A parabolic quantum dot with Rashba coupling in a magnetic field

An electron in the continuum plane has H = ½π² + 4.5r² + (σ_xπ_y − σ_yπ_x) + ½σ_z, with π = p + 1.25(−y, x) for a field B = 2.5, Pauli matrices σ and ħ = m = e = 1. Enclose E, the second level with J = L_z + σ_z/2 = −3/2.

Bounds, including intermediate ones, are rounded outwards (lower ones down, upper ones up). Relative gaps and percentages come from the printed numbers.

The Fock–Darwin frequencies are Ω = √(9 + 1.5625) = 3.25 and Ω ± B/2 = 4.5 and 2. With n₊ and n₋ circular quanta, L_z = n₊ − n₋ and the energy is 3.25 + 4.5n₊ + 2n₋ + ½σ_z. The coupling raises n₊ while turning ↑ to ↓, with the squared element (1·4.5)²(n₊ + 1)/3.25 = (81/13)(n₊ + 1), and raises n₋ while turning ↓ to ↑, with (16/13)(n₋ + 1). The sector is a chain with energies aᵢ and bonds bᵢ from i to i + 1:
i | n₊, n₋, spin | aᵢ | bᵢ²
0 | 0, 1, ↓ | 4.75 | 32/13
1 | 0, 2, ↑ | 7.75 | 81/13
2 | 1, 2, ↓ | 11.25 | 48/13
3 | 1, 3, ↑ | 14.25 | 162/13
4 | 2, 3, ↓ | 17.75 | 64/13
5 | 2, 4, ↑ | 20.75 | 243/13
6 | 3, 4, ↓ | 24.25 | 80/13
7 | 3, 5, ↑ | 27.25 | 324/13
8 | 4, 5, ↓ | 30.75 | 96/13
9 | 4, 6, ↑ | 33.75 | 405/13

Cutting the chain gives upper bounds. For lower bounds, Cauchy–Schwarz trades each bond b of the tail for shifts −w and −b²/w of its two sites. If the tail then stays above ε, there are at most as many levels below ε as negative pivots dᵢ = aᵢ − ε − bᵢ²/dᵢ₊₁.

Keep 4 sites, with w alternating between 1.3 and 0.4 from b₃ on. Site 4 becomes 17.75 − 0.4 − (162/13)/1.3 ≥ 7.764, and site 5 becomes 20.75 − 1.3 − (64/13)/0.4 ≥ 7.142. Every two sites these rise by 1.7 and 3.4. At ε = 7.063:
  d₃ = 7.187 − 1.3 ≈ 5.887
  d₂ = 4.187 − (48/13)/5.887 ≈ 3.5598
  d₁ = 0.687 − (81/13)/3.5598 ≈ −1.0633
  d₀ = −2.313 + (32/13)/1.0633 ≈ 0.0020
With one negative pivot, E ≥ 7.063. The plain cut at ε = 7.092 has
  d₃ = 7.158
  d₂ = 4.158 − (48/13)/7.158 ≈ 3.64217
  d₁ = 0.658 − (81/13)/3.64217 ≈ −1.05273
  d₀ = −2.342 + (32/13)/1.05273 ≈ −0.0038
With two negative pivots, E ≤ 7.092.

Keep 8 sites, with w alternating between 1.1 and 0.29 from b₇ on. Site 8 becomes 30.75 − 0.29 − (324/13)/1.1 ≥ 7.80265734, and site 9 becomes 33.75 − 1.1 − (96/13)/0.29 ≥ 7.18580901. Every two sites these rise by 0.84 and 2.3. At ε = 7.06575121:
  d₇ = 20.18424879 − 1.1 ≈ 19.0842488
  d₆ = 17.18424879 − (80/13)/19.0842488 ≈ 16.86179197
  d₅ = 13.68424879 − (243/13)/16.86179197 ≈ 12.57568881
  d₄ = 10.68424879 − (64/13)/12.57568881 ≈ 10.292773063
  d₃ = 7.18424879 − (162/13)/10.292773063 ≈ 5.9735412008
  d₂ = 4.18424879 − (48/13)/5.9735412008 ≈ 3.5661384316
  d₁ = 0.68424879 − (81/13)/3.5661384316 ≈ −1.0629546207
  d₀ = −2.31575121 + (32/13)/1.0629546207 ≈ 0.000000012
With one negative pivot, E ≥ 7.06575121. The plain cut at ε = 7.06575132 has
  d₇ = 20.18424868
  d₆ = 17.18424868 − (80/13)/20.18424868 ≈ 16.879365092
  d₅ = 13.68424868 − (243/13)/16.879365092 ≈ 12.5768428273
  d₄ = 10.68424868 − (64/13)/12.5768428273 ≈ 10.29280887347
  d₃ = 7.18424868 − (162/13)/10.29280887347 ≈ 5.97354530304
  d₂ = 4.18424868 − (48/13)/5.97354530304 ≈ 3.56613874612
  d₁ = 0.68424868 − (81/13)/3.56613874612 ≈ −1.06295457662
  d₀ = −2.31575132 + (32/13)/1.06295457662 ≈ −0.0000000022
With two negative pivots, E ≤ 7.06575132.

In exact arithmetic, with gaps relative to the oscillator energy 3.25:
sites | first w | lower | upper | relative gap | seconds
2 | 1.8 | 7.0 | 8.5 | 0.46 | 0.04
3 | 0.63 | 7.06 | 7.21 | 0.046 | 0.04
4 | 1.3 | 7.063 | 7.092 | 0.0089 | 0.04
5 | 0.4 | 7.0657 | 7.0669 | 3.7e-4 | 0.04
6 | 1.2 | 7.06574 | 7.06585 | 3.4e-5 | 0.04
8 | 1.1 | 7.06575121 | 7.06575132 | 3.4e-8 | 0.04

The eigenstate's weights on sites 0 to 7 are about 0.2288, 0.4985, 0.2443, 0.0253, 0.0030, 9.3e-5, 6.1e-6 and 1.0e-7 (uncertified). They give ⟨σ_z⟩ ≈ 0.048. Second-order perturbation theory from site 1 gives 7.75 + (32/13)/3 − (81/13)/3.5 ≈ 6.790, which is below the best lower bound by 8.5% of 3.25.

The lowest level at six values of J:
J | without the coupling | lower | upper
3/2 | 8.25 | 6.01160 | 6.01161
1/2 | 3.75 | 2.41157 | 2.41158
−1/2 | 2.75 | 2.26798 | 2.26799
−3/2 | 4.75 | 3.91276 | 3.91277
−5/2 | 6.75 | 5.61696 | 5.61697
−7/2 | 8.75 | 7.35773 | 7.35774
Of these, J = −1/2 is the lowest. Any other J has n₊ ≥ 2 or n₋ ≥ 4, so its quanta carry at least 8. Completing squares with a share 0.4 of that energy absorbs the coupling, and leaves at least 3.25 + 0.6·8 + min(0.5 − (18/13)/0.4, −0.5 − (8/13)/0.4) ≥ 5.088, so J = −1/2 is the ground state.